Quantum Max Cut on a graph with 7 vertices and 13 edges

On 7 qubits, hᵢⱼ = (1 − SWAPᵢⱼ)/2 projects on a singlet. Bound the top eigenvalue λ of Σ hᵢⱼ over the 13 edges 1–2, 1–3, 1–7, 2–3, 2–7, 3–4, 3–6, 3–7, 4–5, 4–7, 5–6, 5–7, 6–7.

Bounds are rounded outwards (lower ones down, upper ones up). Percentages come from the printed bounds, and the share of λ that the matching achieves is rounded down.

Any state's score bounds λ from below. A maximum cut, {1,2,4,6} | {3,5,7}, misses 1–2, 3–7, 5–7, and scores 10/2 as a product state. Singlets on the matching 1–7, 3–6, 4–5 leave 1/4 on the other edges, and score 3 + 10/4 = 5.5.

From above, a star of d edges has Σh ≤ (d+1)/2, so the positive parts of 2⟨h⟩ − 1 form a fractional matching. Its dual, yᵢ + yⱼ ≥ 1 with y = 1/2 on every vertex, gives λ ≤ (13 + 3.5)/2 = 8.25.

Squares of Hermitian operators are nonnegative, and expand by h² = h and {hᵢⱼ, hᵢₖ} = (hᵢⱼ + hᵢₖ − hⱼₖ)/2. Images are under the 4 symmetries generated by (1 2) and (4 6).
  (6 − 3(h₁₃ + h₂₃ + h₃₇) − 2(h₃₄ + h₃₆))² = 36 − 12(h₁₃ + h₂₃ + h₃₇) − 9(h₃₄ + h₃₆) − 4.5(h₁₂ + h₁₇ + h₂₇) − 3(h₁₄ + h₁₆ + h₂₄ + h₂₆ + h₄₇ + h₆₇) − 2h₄₆, weight 17
  (8 − 3h₃₄ − 5h₄₅ − 4h₄₇)² = 64 − 25.5h₃₄ − 37.5h₄₅ − 32h₄₇ − 7.5h₃₅ − 6h₃₇ − 10h₅₇, weight 2, 2 images
  (3 − 2(h₄₅ + h₅₆) − h₅₇)² = 9 − 5(h₄₅ + h₅₆) − 3h₅₇ − 2h₄₆ − (h₄₇ + h₆₇), weight 10
  (3 − 2(h₁₂ + h₁₇ + h₂₇))² = 9 − 6(h₁₂ + h₁₇ + h₂₇), weight 21
  (3 − 2(h₄₅ + h₄₇ + h₅₇))² = 9 − 6(h₄₅ + h₄₇ + h₅₇), weight 13, 2 images
The weighted sum is ≥ 0, with constant 17×36 + 2×2×64 + 10×9 + 21×9 + 2×13×9 = 1381. Dropping non-edges, each coefficient of −h should reach 203:
  1–2: 17×4.5 + 21×6 = 202.5, short by 0.5
  1–3, 2–3: 17×12 = 204
  1–7, 2–7: 17×4.5 + 21×6 = 202.5, short by 0.5 each
  3–4, 3–6: 17×9 + 2×25.5 = 204
  3–7: 17×12 + 2×2×6 = 228
  4–5, 5–6: 2×37.5 + 10×5 + 13×6 = 203
  4–7, 6–7: 17×3 + 2×32 + 10×1 + 13×6 = 203
  5–7: 2×2×10 + 10×3 + 2×13×6 = 226
Since h ≤ 1, λ ≤ (1381 + 1.5)/203 < 6.8104.

Diagonalization certifies 6.42976 ≤ λ ≤ 6.42977. Measured from the lower end, the stars are 28% off and these squares 5.9%. At level k of a hierarchy, a semidefinite program finds the best sum of squares of degree-k polynomials in Paulis or swaps:
  Pauli level 1 (12 moments): λ ≤ 8.5001, 32% off
  swap level 1 (53 moments): λ ≤ 6.4938, 1.0% off
  Pauli level 2 (53 moments): λ ≤ 6.4464, 0.26% off
  swap level 2 (89 moments, 0.5 s): λ ≤ 6.42977, <0.001% off

Uncertified ⟨h⟩ at swap level 1 (in brackets, the top eigenstate), for one edge of each symmetry class: 0.19 (0.00) on 1–2, 0.58 (0.63) on 1–3, 0.62 (0.68) on 1–7, 0.61 (0.60) on 3–4, 0.01 (0.004) on 3–7, 0.74 (0.74) on 4–5, 0.55 (0.53) on 4–7, 0.08 (0.07) on 5–7. The relaxation puts 7.601 on the 21 pairs within {1…7}, where a total spin ≥ 1/2 allows (7 − 1)(7 + 3)/8 = 7.5. That constraint alone gives 6.4599, closing 53% of the gap.

Total spin 7/2 scores 0. For each lower total spin S, the top eigenvalue, and its bound from swap level 1 with ⟨hS²⟩ = S(S+1)⟨h⟩ imposed:
  S = 5/2, irrep [6,1], dimension 7 − 1 = 6: 3.5; bound 3.501
  S = 3/2, irrep [5,2], dimension 21 − 7 = 14: x/2 ≈ 5.618, where x² − 18x + 76 = 0; bound 5.619
  S = 1/2, irrep [4,3], dimension 35 − 21 = 14: x/2 ≈ 6.430, where x³ − 28x² + 251x − 724 = 0; bound 6.437
Only S = 1/2 has a bound reaching λ.

By the printed squares alone, the matching achieves 5.5/6.8104 ≥ 80.7% of λ.